The best shape of cluster for the extended Hubbard model on the square lattice of plaquettes at n = 3/4

Spin-½ electrons move on an infinite two-dimensional lattice with sites A, B, C and D in each cell. Each cell's bonds, with the far end's cell offset in brackets, are of two types:
  α (in plaquettes): A–B, A–C, B–D, C–D, with t = 1, V = 0.5
  β (between plaquettes): B–A(1,0), D–C(1,0), C–A(0,1), D–B(0,1), with t = 0.8, V = 0.4
Each site has four bonds.

  H = Σ_bonds [−t T_ij + V n_i n_j] + Σ_sites U d_i,

with T_ij = Σ_σ (c†_iσ c_jσ + h.c.), n_i = n_i↑ + n_i↓ and d_i = n_i↑ n_i↓. Here U = 4. There are n = 3/4 electrons per site, or 3 per cell, and e is the ground-state energy per site.

Which of these clusters of five sites gives the highest lower bound on e? Sites are named by position, so B10 is site B of cell (1,0).
  (a) B01 C10 A11 B11 A21
  (b) B00 D00 A01 B01 A10
  (c) B01 D01 C10 D10 A11
  (d) A00 B00 D00 B01 C10
  (e) B00 C00 D00 A01 C10
  (f) B00 C00 D00 B01 C10
  (g) B00 D00 B01 A10 C10
  (h) A00 B00 D00 A10 C10
  (i) A00 B00 C00 D00 A01

Bounds are rounded outwards (lower ones down, upper ones up). Gaps come from the printed numbers.

Averaging a ground state over the lattice's symmetries keeps its energy and gives equivalent terms equal means. All sites are equivalent. So if a cluster operator h has the same total coefficient, for each type of term, as one cell of H − μ Σ n_i, then 4e − 3μ = ⟨h⟩, which is at least the lowest level λ of h over all sectors of particle number and Sᶻ. Each bound has its own best μ, and a cluster's means refer to a mixture of the lowest states of h with the right density. A cell has four α bonds and four β bonds, so with the sites numbered as listed, equal weights are:
cluster | bonds | shape | weight of a bond (α, β) | of a site
(a) | α 34, β 13 23 45 | tree | 4, 4/3 | 4/5
(b) | α 12 34, β 15 24 | path | 2, 2 | 4/5
(c) | α 12 34, β 15 35 | path | 2, 2 | 4/5
(d) | α 12 23, β 34 35 | tree | 2, 2 | 4/5
(e) | α 13 23, β 24 35 | tree | 2, 2 | 4/5
(f) | α 13 23, β 34 35 | star | 2, 2 | 4/5
(g) | α 12 45, β 14 23 25 | 4-ring, one dangling site | 2, 4/3 | 4/5
(h) | α 12 23 45, β 24 35 | 4-ring, one dangling site | 4/3, 2 | 4/5
(i) | α 12 13 24 34, β 35 | 4-ring, one dangling site | 1, 4 | 4/5

Upper bounds come from trial states. Uncorrelated sites, filled at random so as to minimize just the on-site terms, have energy 0.50625. A Hartree–Fock state in a tripled cell (local spins up to 0.17, hardly any net spin) gives e ≤ −0.4276. Separate strips holding 7/8 of the bonds, in matrix-product states of bond dimension 120, give e ≤ −0.4675. A gap is the distance from a lower bound to −0.4675, relative to the energy 0.50625 + 0.4675 ≈ 0.9738 gained over the uncorrelated sites.

Each bound is at its best μ. N lists the particle numbers in one optimal mixture, with uncertified probabilities.
cluster | equal weights | optimized weights | gap | N | seconds
(a) | −1.5117 | −1.3135 | 87% | 3 (0.288), 4 (0.685), 6 (0.023), others (0.004) | 0.2
(b) | −1.5363 | −1.4344 | 99% | 3 (0.25), 4 (0.75) | 0.2
(c) | −1.5711 | −1.5322 | 109% | 3 (0.25), 4 (0.75) | 0.1
(d) | −1.3888 | −1.2108 | 76% | 3 (0.25), 4 (0.75) | 0.2
(e) | −1.3585 | −1.2150 | 77% | 3 (0.25), 4 (0.75) | 0.3
(f) | −1.0950 | −0.9464 | 49% | 2 (0.26), 4 (0.46), 5 (0.28) | 0.2
(g) | −1.2706 | −1.1235 | 67% | 3 (0.297), 4 (0.656), 5 (0.047) | 0.3
(h) | −1.1371 | −0.9893 | 54% | 3 (0.25), 4 (0.75) | 0.2
(i) | −1.4367 | −1.1825 | 73% | 3 (0.356), 4 (0.538), 5 (0.106) | 0.2

Cluster (f) is best either way. More bonds do not settle it: (g) has 5, against 4 in (f). Reweighting helps (i) most, by 0.2542.

The weights of (c), at μ = 0.2, round to
  h = −4(T_12 + T_34)/2 − 3.2(T_15 + T_35)/2 + 9.32(d_1 + d_3)/2 + 4.08(d_2 + d_4)/2 + 2.6 d_5 + 2(n_1 n_2 + n_3 n_4)/2 + 1.6(n_1 n_5 + n_3 n_5)/2 − 0.51(n_1 + n_3)/2 + 0.55(n_2 + n_4)/2 − 0.84 n_5.
With 0, 1, 2, … electrons the lowest levels are about 0.00, −3.37, −5.84, −6.729, −6.729, −5.07, −2.51, 3.28, 9.95, 19.01, 28.80. The proved minimum gives e ≥ [−6.7291 + 0.2 × 3]/4 ≥ −1.5323. A separate certificate, not shown, has less rounded coefficients, and its own minimum over all particle numbers gives −1.5322.

The weights of (h), at μ = 1.99, round to
  h = −0.77 T_12 − 1.82 T_23 − 1.41 T_45 − 1.8 T_24 − 1.4 T_35 + 0.55 d_1 + 6.3 d_2 + 3.38 d_3 + 3.41 d_4 + 2.36 d_5 + 0.6 n_1 n_2 + 1.08 n_2 n_3 + 0.32 n_4 n_5 + 1.2 n_2 n_4 + 0.4 n_3 n_5 − 0.35 n_1 − 3.18 n_2 − 1.81 n_3 − 1.84 n_4 − 0.78 n_5.
The levels are about 0.00, −5.55, −9.44, −9.928, −9.929, −9.74, −8.44, −6.12, −2.86, 4.25, 14.48. The proved minimum gives e ≥ [−9.9288 + 1.99 × 3]/4 = −0.9897. A separate certificate with less rounded coefficients gives −0.9893.

For (f), at μ = 1.95, h is the sum over rows of the coefficient times the average of the operators.
operators | equal share | mean at equal shares (uncertified) | optimized coefficient, rounded
d_i, total 16:
  d_1, d_2 | 2/5 | 0.03 | 2.71
  d_3 | 1/5 | 0.11 | 12.51
  d_4, d_5 | 2/5 | 0.03 | 0.78
n_i, total −7.8:
  n_1, n_2 | 2/5 | 0.67 | −2.02
  n_3 | 1/5 | 0.68 | −4.48
  n_4, n_5 | 2/5 | 0.87 | −1.3
The terms that leave no choice add −4(T_13 + T_23)/2 − 3.2(T_34 + T_35)/2 + 2(n_1 n_3 + n_2 n_3)/2 + 1.6(n_3 n_4 + n_3 n_5)/2.
The levels are about 0.00, −6.72, −9.637, −9.628, −9.636, −9.634, −9.39, −8.92, −8.12, −1.35, 14.80. The proved minimum gives e ≥ [−9.6375 + 1.95 × 3]/4 ≥ −0.9469. A separate certificate with less rounded coefficients gives −0.9464. Equal weights let ⟨n_4⟩ exceed ⟨n_1⟩ by 0.20, and the optimum brings both to about 0.75.

The gap 0.4789 of (f) splits among the terms of H by the difference of their uncertified means:
term | coefficient per site | mean in the bound | in the best trial state | part of the gap
T_ij on α bonds | −1 | 0.99314 | 0.81474 | 0.1784
T_ij on β bonds | −0.8 | 0.82418 | 0.45754 | 0.2933
d_i | 4 | 0.07268 | 0.06503 | −0.0306
n_i n_j on α bonds | 0.5 | 0.44978 | 0.48613 | 0.0182
n_i n_j on β bonds | 0.4 | 0.47623 | 0.52518 | 0.0196

Two shapes can share H, each adding its own λ. Pairing (f) with (i) gives −0.9428, and pairing it with (a), (b), (c), (d), (e), (g) or (h) gains nothing at this precision.

Result: −0.9428 ≤ e ≤ −0.4675, a gap of 49%. The lower bound comes from pairing (f) with (i), by a separate certificate that is not shown. The best mean-field energy found, −0.4276, is too high by 0.0399 to 0.5152.

With U and V tripled, the optimized bounds become (a) −0.0317, (b) −0.1300, (c) −0.2174, (d) 0.0592, (e) 0.0572, (f) 0.2468, (g) 0.1303, (h) 0.2466 and (i) 0.0832, so the lead is unchanged.